Bounds on the pair-binding energy of an 11-site piece of the triangular lattice in the attractive Hubbard model

The sites, with one orbital each, lie on a triangular grid:

 1   2       3   4
   5   6   7       8
         9  10  11

The 15 nearest-neighbour bonds are 1–2, 3–4, 5–6–7, 9–10–11, 1–5, 2–5, 2–6, 3–7, 4–8, 6–9, 7–9, 7–10 and 8–11. The Hamiltonian is H = −t Σ hᵢⱼ + U Σ nᵢ↑nᵢ↓, where hᵢⱼ = Σσ (c†ᵢσ cⱼσ + h.c.) hops along a bond. Here t = 1 and U = −1, so energies are in units of t.

E(N) is the lowest energy of this finite lattice model with N electrons and any spin. We bound Δ = E(6) + E(4) − 2E(5).

Bounds are rounded outwards (lower ones down, upper ones up). Differences and percentages come from the printed numbers.

The one-electron levels are −3.098, −2.222, −1.490, −1.026, −0.064, 0.556, 1 (twice), 1.398, 1.710 and 2.237, so five free electrons leave an open shell, with one in the orbital at −1.490. Site by site, the frontier orbital is (0.20, 0.15, 0.24, 0.54, 0.15, −0.12, −0.19, 0.57, −0.29, −0.11, 0.31) at −1.490.

energy | N = 4 | N = 5 | N = 6 | second difference
free electrons | −10.640 | −12.130 | −13.620 | 0.000
least interaction energy | −2 | −2 | −3 | −1
best determinant found (upper bounds) | −11.123 | −12.694 | −14.500 | −0.235
Lanczos vector (upper bounds) | −11.176 | −12.755 | −14.610 | −0.276

The Lanczos vectors have spins 0, 1/2 and 0. To prove Δ < 0, a lower bound on E(5) must exceed the mean of its neighbours' upper bounds, −12.893. For each N we minimize ⟨H⟩ over moments for which ⟨A†B⟩ is a positive semidefinite matrix and ⟨A†(Σnᵢ − N)⟩ = 0, averaging over the symmetry (2↔5), and verify the dual solution in interval arithmetic. For N = 5 every multiplet has a member with total Sᶻ = ½, so that is fixed too. Rung 0 draws A and B from 1, cᵢσ, nᵢ, nᵢ↑nᵢ↓, cᵢ↑cᵢ↓ and the spins Sᵢ, and each later rung adds a family, all together with adjoints, spin-rotated images and i ↔ j.

rung | added | most moments | seconds | E(4) ≥ | E(5) ≥ | E(6) ≥ | Δ ≥ | Δ ≤
0 | – | 625 | 0.3 | −12.640 | −14.130 | −16.620 | −3.750 | 2.474
1 | nᵢ↓cᵢ↑ on the 11 sites | 899 | 0.5 | −11.229 | −12.851 | −14.729 | −0.448 | −0.084
2 | c†ⱼ↓cᵢ↑cᵢ↓ on the 15 bonds | 2233 | 7.0 | −11.214 | −12.819 | −14.704 | −0.408 | −0.148
3 | nᵢcⱼ↑ on the 15 bonds | 4375 | 34 | −11.183 | −12.769 | −14.636 | −0.309 | −0.248

Rung 1 is the first to prove Δ < 0, so no chemical potential makes N = 5 the ground state. Moving one electron between two separate copies that hold 5 each lowers their total energy by 0.248 to 0.309. Rung 3 shows that the determinants' −0.235 is too high. The last brackets on the three energies are 0.007, 0.014 and 0.026 wide, which makes that on Δ 0.061 wide, or 22% of the trial states' |Δ|.

Rung 2 gives these bounds when it is told less about the sector. With only the mean number fixed, it admits an equal mixture of 4 and 6 electrons, so no list of operators could prove Δ < 0.

rung 2 with | E(4) ≥ | E(5) ≥ | E(6) ≥ | Δ ≥ | Δ ≤
no condition on Sᶻ | −11.214 | −13.034 | −14.704 | −0.408 | 0.282
only ⟨Σnᵢ⟩ = N | −11.214 | −13.034 | −14.704 | −0.408 | 0.282

These are some of the last rung's uncertified moments, with the symmetry-averaged trial states' in brackets.

moment | N = 4 | N = 5 | N = 6
⟨n₁⟩ | 0.390 (0.390) | 0.410 (0.411) | 0.444 (0.443)
⟨n₂⟩ | 0.610 (0.613) | 0.612 (0.617) | 0.636 (0.639)
⟨n₃⟩ | 0.130 (0.129) | 0.210 (0.204) | 0.255 (0.238)
⟨n₄⟩ | 0.052 (0.050) | 0.368 (0.367) | 0.680 (0.690)
⟨n₆⟩ | 0.506 (0.504) | 0.529 (0.526) | 0.532 (0.528)
⟨n₇⟩ | 0.614 (0.616) | 0.621 (0.625) | 0.661 (0.664)
⟨n₈⟩ | 0.053 (0.050) | 0.410 (0.412) | 0.765 (0.786)
Σ⟨nᵢ↑nᵢ↓⟩ | 0.620 (0.608) | 0.724 (0.695) | 1.160 (1.117)

Around other electron numbers, rung 2 gives:

N | E(N) ≥ | E(N) ≤ | Δ ≥ | trial Δ | Δ ≤
2 | −6.399 | −6.376 | – | – | –
3 | −8.723 | −8.697 | −0.219 | −0.158 | −0.106
4 | −11.214 | −11.176 | 0.810 | 0.900 | 0.976
5 | −12.819 | −12.755 | −0.408 | −0.276 | −0.148
6 | −14.704 | −14.610 | 0.479 | 0.629 | 0.817
7 | −15.922 | −15.836 | −0.436 | −0.267 | −0.095
8 | −17.404 | −17.329 | 0.905 | 1.093 | 1.243
9 | −17.831 | −17.729 | – | – | –